Testing six moments of four fermion modes

The c are fermion operators, and n = c†c. Does any state have these means?
  (a) ⟨n₁n₂⟩ = 0.45, ⟨n₂n₃⟩ = 0.05, ⟨n₂n₄⟩ = 0.45, ⟨n₂c†₁c₃⟩ = −0.15, ⟨n₂c†₁c₄⟩ = −0.45, ⟨n₂c†₃c₄⟩ = 0.05
  (b) ⟨n₁n₂⟩ = 0.05, ⟨n₂n₃⟩ = 0.05, ⟨n₂n₄⟩ = 0.45, ⟨n₂c†₁c₃⟩ = 0.05, ⟨n₂c†₁c₄⟩ = −0.15, ⟨n₂c†₃c₄⟩ = −0.15
  (c) ⟨n₁n₂⟩ = 0.2, ⟨n₂n₃⟩ = 0.05, ⟨n₂n₄⟩ = 0.05, ⟨n₂c†₁c₃⟩ = 0.1, ⟨n₂c†₁c₄⟩ = 0, ⟨n₂c†₃c₄⟩ = 0.05
  (d) ⟨n₁n₂⟩ = 0.06, ⟨n₂n₃⟩ = 0.1, ⟨n₂n₄⟩ = 0.84, ⟨n₂c†₁c₃⟩ = 0, ⟨n₂c†₁c₄⟩ = −0.22, ⟨n₂c†₃c₄⟩ = 0.2

(a) For A = x₁·c₂c₁ + x₂·c₃c₂ + x₃·c₄c₂ with real x, every state has ⟨A†A⟩ = xᵀMx ≥ 0 (the D condition). Here Mᵢⱼ is the real part of ⟨Oᵢ†Oⱼ⟩, for the operators O in A. The given means are real, so the adjoint of each operator has the same mean:
  M₁₁ = ⟨n₁n₂⟩; M₁₂ = −⟨n₂c†₁c₃⟩; M₁₃ = −⟨n₂c†₁c₄⟩
  M₂₂ = ⟨n₂n₃⟩; M₂₃ = ⟨n₂c†₃c₄⟩
  M₃₃ = ⟨n₂n₄⟩
With the given numbers, M = [[0.45, 0.15, 0.45], [0.15, 0.05, 0.05], [0.45, 0.05, 0.45]]. No principal 2 × 2 minor is negative. Completing squares,
  20xᵀMx = (3x₁ + x₂ + x₃)² + (1/2)(3x₁ + 4x₃)² − (9/2)x₁².

The squared forms are independent, so a negative coefficient makes xᵀMx negative for some x, and no state has these means. For example, A = c₂c₁ − c₃c₂ − c₄c₂ demands ⟨n₁n₂⟩ + ⟨n₂n₃⟩ + ⟨n₂n₄⟩ + 2⟨n₂c†₁c₃⟩ + 2⟨n₂c†₁c₄⟩ + 2⟨n₂c†₃c₄⟩ ≥ 0, but 0.45 + 0.05 + 0.45 + 2·(−0.15) + 2·(−0.45) + 2·0.05 = −0.15.

(b) With the given numbers, M = [[0.05, −0.05, 0.15], [−0.05, 0.05, −0.15], [0.15, −0.15, 0.45]]. Completing squares,
  20xᵀMx = (x₁ − x₂ + 3x₃)².

No square has a negative coefficient, which proves nothing by itself. But the means are those of |1100⟩ − |1010⟩ − 2|1001⟩ − |0110⟩ + 3|0101⟩ + 2|0011⟩ (created in the order of the modes), of squared norm 20.

(c) With the given numbers, M = [[0.2, −0.1, 0], [−0.1, 0.05, 0.05], [0, 0.05, 0.05]]. Completing squares,
  20xᵀMx = (x₂ + x₃)² + (2x₁ − x₂)² − x₂².

No state has these means: A = c₂c₁ + 2c₃c₂ − c₄c₂ demands ⟨n₁n₂⟩ + 4⟨n₂n₃⟩ + ⟨n₂n₄⟩ − 4⟨n₂c†₁c₃⟩ + 2⟨n₂c†₁c₄⟩ − 4⟨n₂c†₃c₄⟩ ≥ 0, but 0.2 + 4·0.05 + 0.05 − 4·0.1 − 4·0.05 = −0.15.

(d) With the given numbers, M = [[0.06, 0, 0.22], [0, 0.1, 0.2], [0.22, 0.2, 0.84]]. Completing squares,
  50xᵀMx = 5(x₂ + 2x₃)² + (11/2)(x₁ + 2x₃)² − (5/2)x₁².

No state has these means: A = 2c₂c₁ + c₃c₂ − c₄c₂ demands 4⟨n₁n₂⟩ + ⟨n₂n₃⟩ + ⟨n₂n₄⟩ − 4⟨n₂c†₁c₃⟩ + 4⟨n₂c†₁c₄⟩ − 2⟨n₂c†₃c₄⟩ ≥ 0, but 4·0.06 + 0.1 + 0.84 + 4·(−0.22) − 2·0.2 = −0.1.